Counting the bound states of the well 1/(1 + r)³

In the continuum in three dimensions, H = −∇² + V(r) (ħ = 1, mass ½), with V(r) = −250/(1 + r)³. For E = 0, −10 and −40, limit the number N(ℓ) of levels below E with angular momentum ℓ, and the total Σ(2ℓ + 1)N(ℓ).

Limits and their constants are rounded outwards to the digits shown (lower ones down, upper ones up), before being turned into whole counts. The tables' limits and the percentages come from the printed numbers.

In t = ln r, N(ℓ) counts the levels of −d²/dt² − q below −λ², where λ = ℓ + ½ and q = r²(E − V). At E = 0, q = 250r²/(1 + r)³, which peaks at r ≈ 2.0. As q ≤ 37.04 ≤ 6.5², only ℓ ≤ 5 can count (Hardy). Each nodal interval needs its own share of ∫q₊^p dt, where q₊ = max(q, 0) (Bargmann for p = 1, otherwise Glaser–Martin–Grosse–Thirring):
∫q₊ dt = 125, times 1/2, gives N ≤ 62.50/λ
∫q₊² dt = 3125, times 3/16, gives N ≤ 586.0/λ³
∫q₊⁴ dt = 97656250/33 ≈ 2959300, times 945/8192, gives N ≤ 341400/λ⁷
∫√q₊ dt = 10√10 ≈ 31.623, times 2/π, gives N ≤ 20.14, as V is monotonic (Calogero–Cohn)
Solvable wells in t, with y ∝ r^b, give both limits. Pöschl and Teller's c + Ay/(1 + y)² has ⌈(√(A + b²/4) − 2√(λ² − c))/b − ½⌉ levels. A negative count means none. Interval arithmetic proves:
(a) Aimed at ℓ = 4, y = r/2.2 allows q ≥ −8.42 + 176y/(1 + y)², so N ≥ ⌈12.775 − 2√(λ² + 8.42)⌉.
(b) Aimed at ℓ = 0, y = (r/2.4)^(5/4) allows q ≥ −0.74 + 144y/(1 + y)², so N ≥ ⌈9.113 − 8√(λ² + 0.74)/5⌉.
(c) Aimed at ℓ = 4, y = (r/2.1)^(5/4) allows q ≤ 4.54 + 132y/(1 + y)², so N ≤ ⌈8.705 − 8√(λ² − 4.54)/5⌉ for λ² > 4.54.
(d) Aimed at ℓ = 0, y = (r/2.9)^(5/4) allows q ≤ 0.22 + 204y/(1 + y)², so N ≤ ⌈10.938 − 8√(λ² − 0.22)/5⌉.
The table has the three integral limits that depend on λ, which are to be rounded down, and the lettered ones, which are to be rounded up. Then come the range that all the limits prove, Calogero and Cohn's included, and the true N from a validated node count.
ℓ | p=1 | p=2 | p=4 | (a) | (b) | (c) | (d) | proved | N
0 | 125 | 4690 | 43700000 | 6.88 | 7.52 | none | 10.67 | 8–11 | 9
1 | 41.7 | 174 | 20000 | 6.24 | 6.34 | none | 8.66 | 7–9 | 8
2 | 25.0 | 37.6 | 560 | 5.11 | 4.88 | 6.62 | 7.01 | 6–7 | 6
3 | 17.9 | 13.7 | 53.1 | 3.68 | 3.34 | 4.27 | 5.39 | 4–5 | 4
4 | 13.9 | 6.44 | 9.14 | 2.06 | 1.78 | 2.37 | 3.78 | 3 | 3
5 | 11.4 | 3.53 | 2.25 | 0.33 | 0.20 | 0.60 | 2.18 | 1 | 1
The total, 129, is bracketed by 8 + 21 + 30 + 28 + 27 + 11 = 125 and 11 + 27 + 35 + 35 + 27 + 11 = 146. For ℓ ≤ 5, Bargmann alone allows 730, and all the integrals 347. Numerically, as λ rises from ½, N drops at λ ≈ 1.0202, 1.6428, 2.2553, 2.8599, 3.4581, 4.0508, 4.6388, 5.2227 and 5.8031. These have Σλ ≈ 30.9517 and Σλ³ ≈ 585.883, which are 50% and 99.98% of their Lieb–Thirring limits, 62.50 and 586.0.

At E = −10, q = 250r²/(1 + r)³ − 10r², which peaks at r ≈ 0.92 and vanishes at 1.92. As q ≤ 21.44 ≤ 5.5², only ℓ ≤ 4 can count. The integrals are about 35.612, 541.62, 177160 and 11.033, so N ≤ 17.81/λ, 101.6/λ³, 20440/λ⁷ and 7.03.
Morse's c + A(2y − y²) has ⌈(√A − √(λ² − c))/|b| − ½⌉ levels.
(a) Aimed at ℓ = 3, y = r/0.92 allows q ≥ −5.57 + 27(2y − y²), so N ≥ ⌈4.696 − √(λ² + 5.57)⌉.
(b) Aimed at ℓ = 0, y = r^(5/4) allows q ≥ −0.55 + 21(2y − y²), so N ≥ ⌈3.166 − 4√(λ² + 0.55)/5⌉.
(c) Aimed at ℓ = 3, y = (r/0.85)³ allows q ≤ 7.88 + 60y/(1 + y)², so N ≤ ⌈2.130 − 2√(λ² − 7.88)/3⌉ for λ² > 7.88.
(d) Aimed at ℓ = 0, y = (r/0.72)² allows q ≤ 0.04 + 100y/(1 + y)², so N ≤ ⌈4.525 − √(λ² − 0.04)⌉.
ℓ | p=1 | p=2 | p=4 | (a) | (b) | (c) | (d) | proved | N
0 | 35.7 | 813 | 2620000 | 2.28 | 2.45 | none | 4.07 | 3–5 | 3
1 | 11.9 | 30.2 | 1200 | 1.89 | 1.82 | none | 3.04 | 2–4 | 3
2 | 7.13 | 6.51 | 33.5 | 1.25 | 1.07 | none | 2.04 | 2–3 | 2
3 | 5.09 | 2.37 | 3.18 | 0.47 | 0.30 | 0.74 | 1.04 | 1 | 1
4 | 3.96 | 1.12 | 0.55 | −0.39 | −0.49 | −0.21 | 0.03 | 0 | 0
The total, 29, is bracketed by 3 + 6 + 10 + 7 = 26 and 5 + 12 + 15 + 7 = 39.

At E = −40, q = 250r²/(1 + r)³ − 40r², which peaks at r ≈ 0.48 and vanishes at 0.842. As q ≤ 8.56 ≤ 3.5², only ℓ ≤ 2 can count. The integrals are about 11.940, 70.907, 3642.9 and 6.0368, so N ≤ 5.970/λ, 13.30/λ³, 420.3/λ⁷ and 3.85.
(a) Aimed at ℓ = 0, y = (r/0.48)^(3/2) allows q ≥ −0.15 + 8.7(2y − y²), so N ≥ ⌈1.466 − 2√(λ² + 0.15)/3⌉.
(b) Aimed at ℓ = 2, y = r/0.48 allows q ≤ 0.06 + 8.5(2y − y²), so N ≤ ⌈2.416 − √(λ² − 0.06)⌉.
(c) Aimed at ℓ = 0, y = (r/0.36)^(5/2) allows q ≤ 0.13 + 44y/(1 + y)², so N ≤ ⌈2.200 − 4√(λ² − 0.13)/5⌉.
ℓ | p=1 | p=2 | p=4 | (a) | (b) | (c) | proved | N
0 | 11.94 | 107 | 53800 | 1.04 | 1.99 | 1.93 | 2 | 2
1 | 3.98 | 3.95 | 24.6 | 0.43 | 0.94 | 1.04 | 1 | 1
2 | 2.39 | 0.86 | 0.69 | −0.23 | −0.07 | 0.23 | 0 | 0
The total is exactly 2 + 3 = 5.